The one-dimensional exponential model of H₃

Three electrons on a continuous line repel by w(r) = exp(−r/3), in atomic units. Fixed nuclei of charges 1, 1 and 1 at x = −2.5, 0 and 2.5 attract each with v(x) = −exp(−|x + 2.5|/3) − exp(−|x|/3) − exp(−|x − 2.5|/3). E is the lowest doublet. Nuclear repulsion is not included.

Bounds, including those on v, orbital energies and Onsager's cost, are rounded outwards (lower ones down, upper ones up). Gaps and the percentage recovered come from the printed numbers.

Cutting the line at ±12 with Neumann conditions can only lower E, and v ≥ −0.069 outside. With one, two or three electrons out there, their repulsion dropped and the rest bounded as below, the energy is at least −2.622 − 0.069 = −2.691, −1.594 − 2 × 0.069 = −1.732 or −3 × 0.069 = −0.207. So a lower bound for |x| < 12 holds on the whole line, up to −2.691.

At the nuclei, v(0) = −exp(−5/6) − 1 − exp(−5/6) = −1.869 and v(2.5) = −exp(−5/3) − exp(−5/6) − 1 = −1.623. Inside the cuts, orbitals 1 to 5 have energies of at least −1.594, −1.306, −1.029, −0.698, −0.482. Dropping w gives E ≥ −2 × 1.594 − 1.306 = −4.494.

Onsager: w is positive definite, so the three electrons with countercharges 0.8, 0.9 and 0.8 at −2.5, 0 and 2.5 have energy ≥ 0, self-terms included. In place of their repulsion, v becomes −0.2 exp(−|x + 2.5|/3) − 0.1 exp(−|x|/3) − 0.2 exp(−|x − 2.5|/3), at a cost of ½(3 + 0.8² + 0.9² + 0.8²)w(0) + 1.44w(2.5) + 0.64w(5) ≤ 3.292. The new levels inside the cuts give E ≥ −2 × 0.222 − 0.123 − 3.292 = −3.859, recovering 46% of w's effect (about 1.37).

A preliminary trial state gives E ≤ −3.12. Bazley's inequality w ≥ P[P(w + c)⁻¹P]⁻¹P − c holds for any projection P and shift c > 0. If P keeps the orbital products with energy under the cutoff −3.12 + 3c, all others stay at or above −3.12, and a finite matrix gives the bound. Projected singly, the pairs in the orbitals (1,1,2), even or odd under exchange, would trade means for harmonic means:
pair | number | ⟨w⟩ | 1/⟨1/(w + 0.02)⟩ − 0.02
(1,1) even | 1 | 0.649 | 0.568
(1,2) odd | 1.5 | 0.520 − 0.119 ≈ 0.401 | 0.341
(1,2) even | 0.5 | 0.520 + 0.119 ≈ 0.639 | 0.560
First order is about −4.494 + 0.649 + 1.5 × 0.401 + 0.5 × 0.639 ≈ −2.924. The cutoff −3.06 keeps 29 doublets and gives −3.126. The best trial state's main configurations in the first eight orbitals have these uncertified weights.
orbitals | energy | in that matrix's lowest state | in the best trial state
(1,1,2) | −2 × 1.594 − 1.306 = −4.494 | 0.6862 | 0.6763
(1,2,3) | −1.594 − 1.306 − 1.029 = −3.929 | 0.2031 | 0.2063
(1,1,4) | −2 × 1.594 − 0.698 = −3.886 | 0.0888 | 0.0908
(1,3,4) | −1.594 − 1.029 − 0.698 = −3.321 | 0.0120 | 0.0129
(1,2,5) | −1.594 − 1.306 − 0.482 = −3.382 | 0.0057 | 0.0060
(2,3,3) | −1.306 − 2 × 1.029 = −3.364 | 0.0026 | 0.0023
(2,2,4) | −2 × 1.306 − 0.698 = −3.310 | 0.0012 | 0.0012
all others | – | 0.0004 | 0.0042

Rayleigh–Ritz with walls at ±12 gives upper bounds, and gaps are relative to w's effect, 1.37.
c | cutoff | Neumann states | lower | upper | gap | time
0.02 | −3.06 | 29 | −3.1257 | −3.1162 | 0.69% | 30 ms
0.2 | −2.52 | 70 | −3.1226 | −3.1201 | 0.18% | 40 ms
0.5 | −1.62 | 224 | −3.12172 | −3.12081 | 0.066% | 60 ms
1 | −0.12 | 788 | −3.12131 | −3.12094 | 0.027% | 0.27 s
At the fixed cutoff −1.62, c = 0.025 gives −3.12250, c = 0.25 gives −3.12199, c = 0.5 gives −3.12172 and c = 0.55 gives only the omitted states' −1.62 − 3 × 0.55 = −3.27. Altogether −3.12131 ≤ E ≤ −3.12094.

Moving the three nuclei gives:
spacings | nuclear repulsion | that plus E
1.5, 1.5 | 2w(1.5) + w(3) = 1.5809 | [−2.02243, −2.02175]
2, 2 | 2w(2) + w(4) = 1.2904 | [−2.06228, −2.06176]
2.5, 2.5 | 2w(2.5) + w(5) = 1.058072 | [−2.06324, −2.06286]
3, 3 | 2w(3) + w(6) = 0.8711 | [−2.04820, −2.04778]
4, 4 | 2w(4) + w(8) = 0.5967 | [−2.01431, −2.01410]
So along this path the total has a local minimum between (2, 2) and (3, 3).